Ground-state bootstrap of a circuit of four Josephson junctions on three islands

Superconducting islands 1, 2 and 3 and the ground, 0, are joined by the junctions 1–0 (two pairs at a time), 1–2, 1–3 and 2–3. A junction of the default area, 1, has capacitance C and Josephson energy 0.5, in units of e²/2C. A further capacitance C joins 3–0. H = 4nᵀc⁻¹n + V, where c is the capacitance matrix in units of C, nⱼ = −i ∂/∂φⱼ counts Cooper pairs, with no cut-off, and
  V = −0.5 cos 2φ₁ − 0.5 cos(φ₁ − φ₃) − 0.5 cos(φ₁ − φ₂) − 0.5 cos(φ₂ − φ₃).
Bound the ground energy E₀ on both sides.

Bounds, including derived ones, are rounded outwards (lower ones down, upper ones up). Gaps and growth factors come from the printed numbers, and keep two significant digits.

Here c = [3, −1, −1; −1, 2, −1; −1, −1, 3], so the charging energy is 2.5n₁² + 4n₁n₂ + 3n₁n₃ + 4n₂² + 4n₂n₃ + 2.5n₃². The ground state is invariant under (φ₁, φ₂, φ₃) → (−φ₁, −φ₂, −φ₃) and (φ₁, φ₂, φ₃) → (φ₁ + π, φ₂ + π, φ₃ + π). For an angle θ, write i[H, θ] = 2κm with [θ, m] = i, and V′ = i[m, V]. The stationarity of m sin tθ is the recursion 2κt⟨m cos tθ m⟩ = ⟨V′ sin tθ⟩ − ½κt³⟨cos tθ⟩. For instance, at t = 1:
  θ = 2φ₁: κ = 10, m = 0.5n₁ + 0.4n₂ + 0.3n₃, V′ = 0.5 sin 2φ₁ + 0.1 sin(φ₁ − φ₃) + 0.05 sin(φ₁ − φ₂) + 0.05 sin(φ₂ − φ₃)
    ⟨m cos θ m⟩ = (10 − 200⟨cos 2φ₁⟩ + ⟨cos(φ₁ + φ₂)⟩ + 2⟨cos(φ₁ + φ₃)⟩ − 10⟨cos 4φ₁⟩ − 2⟨cos(3φ₁ − φ₃)⟩ − ⟨cos(3φ₁ − φ₂)⟩ − ⟨cos(2φ₁ + φ₂ − φ₃)⟩ + ⟨cos(2φ₁ − φ₂ + φ₃)⟩)/800
  θ = φ₁ − φ₃: κ = 2, m = 0.5n₁ − 0.5n₃, V′ = 0.5 sin 2φ₁ + 0.5 sin(φ₁ − φ₃) + 0.25 sin(φ₁ − φ₂) + 0.25 sin(φ₂ − φ₃)
    ⟨m cos θ m⟩ = (2 + 2⟨cos(φ₁ + φ₃)⟩ − 8⟨cos(φ₁ − φ₃)⟩ + ⟨cos(φ₁ − φ₂)⟩ + ⟨cos(φ₂ − φ₃)⟩ − 2⟨cos(3φ₁ − φ₃)⟩ − 2⟨cos(2φ₁ − 2φ₃)⟩ − ⟨cos(2φ₁ − φ₂ − φ₃)⟩ − ⟨cos(φ₁ + φ₂ − 2φ₃)⟩)/32

For a real periodic F, H is the local energy ε = (H exp F)/exp F plus a positive form in the operators ∂ⱼ − ∂ⱼF. Take
  F = 0.05 cos 2φ₁ + 0.22 cos(φ₁ − φ₃) + 0.19 cos(φ₁ − φ₂) + 0.19 cos(φ₂ − φ₃)
  ∂₁F = −0.1 sin 2φ₁ − 0.22 sin(φ₁ − φ₃) − 0.19 sin(φ₁ − φ₂)
  ∂₂F = 0.19 sin(φ₁ − φ₂) − 0.19 sin(φ₂ − φ₃)
  ∂₃F = 0.22 sin(φ₁ − φ₃) + 0.19 sin(φ₂ − φ₃)
  ε = −0.15115 − 0.0095 cos(φ₁ + φ₂) − 0.022 cos(φ₁ + φ₃) − 0.11415 cos(φ₁ − φ₃) − 0.0668 cos(φ₁ − φ₂) − 0.0668 cos(φ₂ − φ₃) + 0.0125 cos 4φ₁ + 0.022 cos(3φ₁ − φ₃) + 0.0095 cos(3φ₁ − φ₂) + 0.0095 cos(2φ₁ + φ₂ − φ₃) + 0.0484 cos(2φ₁ − 2φ₃) − 0.0095 cos(2φ₁ − φ₂ + φ₃) + 0.0418 cos(2φ₁ − φ₂ − φ₃) + 0.045125 cos(2φ₁ − 2φ₂) + 0.0418 cos(φ₁ + φ₂ − 2φ₃) + 0.05415 cos(φ₁ − 2φ₂ + φ₃) + 0.045125 cos(2φ₂ − 2φ₃)
A sum of squares proves ε ≥ −0.41, so E₀ ≥ −0.41.

At level L, an operator O combines products of up to L of V's exponentials, and of up to L − 1 with one nⱼ. Every state has ⟨O†O⟩ ≥ 0, and the ground state is stationary and has ⟨O†[H, O]⟩ ≥ 0 too. The least and greatest ⟨H⟩ that they allow bound E₀, by exactly checked semidefinite duals. The gap is from the lower bound to the best trial energy, relative to the energy gained from V, −E₀ ≈ 0.204.

L | operators | lower, from ⟨O†O⟩ alone | lower | upper | gap | seconds
1 | 12 | −0.373 | −0.238 | none | 0.17 | 0.1
2 | 62 | −0.2090 | −0.204078 | 3.735 | 3.7×10⁻⁴ | 8

Trial states give E₀ ≤ −0.012 (a product state) and E₀ ≤ −0.204003 (all |nⱼ| ≤ 9). The bootstrap's upper bound can't pass about 0.61, the ground energy with n shifted by (0, 0.5, 0), whose commutators are the same. With constraints left out at level 2:

restriction | lower | distance from the best trial energy grows by
no exponential multiplies an nⱼ | −0.2084 | ×59
only multiples of one term's angle | −0.20435 | ×4.6
no product of two exponentials | −0.2127 | ×120
no new operator uses 2φ₁ | −0.2054 | ×19
no new operator uses φ₂ − φ₃ | −0.2128 | ×120

The constraints bound other means too. The last two columns are uncertified.

mean of | certified at level 2, with ⟨H⟩ ≤ the trial energy | an optimum of ⟨O†O⟩ ≥ 0 at level 1 | product state
cos 2φ₁ | [0.05019, 0.05040] | 0.11 | 0.050
cos(φ₁ − φ₂) | [0.2524, 0.2576] | 0.40 | 0 within 10⁻⁴
cos(φ₁ − φ₃) | [0.2929, 0.2989] | 0.44 | 0 within 10⁻⁴
cos(φ₂ − φ₃) | [0.2524, 0.2576] | 0.40 | 0 within 10⁻⁴
n₁² | [0.0695, 0.0719] | 0.089 | 0.0050
n₁n₂ | [−0.0273, −0.0260] | −0.035 | 0 within 10⁻⁴
n₃² | [0.0646, 0.0670] | 0.087 | 0 within 10⁻⁴

O = −sin(φ₁ − φ₃) − 0.2 sin(φ₁ − φ₂) − 0.2 sin(φ₂ − φ₃) has zero mean, ⟨O[H, O]⟩ ≤ 1.24 and ⟨O²⟩ ≥ 0.592, so E₁ − E₀ ≤ 2.095 (diagonalization gives 1.998). Second-order perturbation theory gives −0.1750, which is provably too high.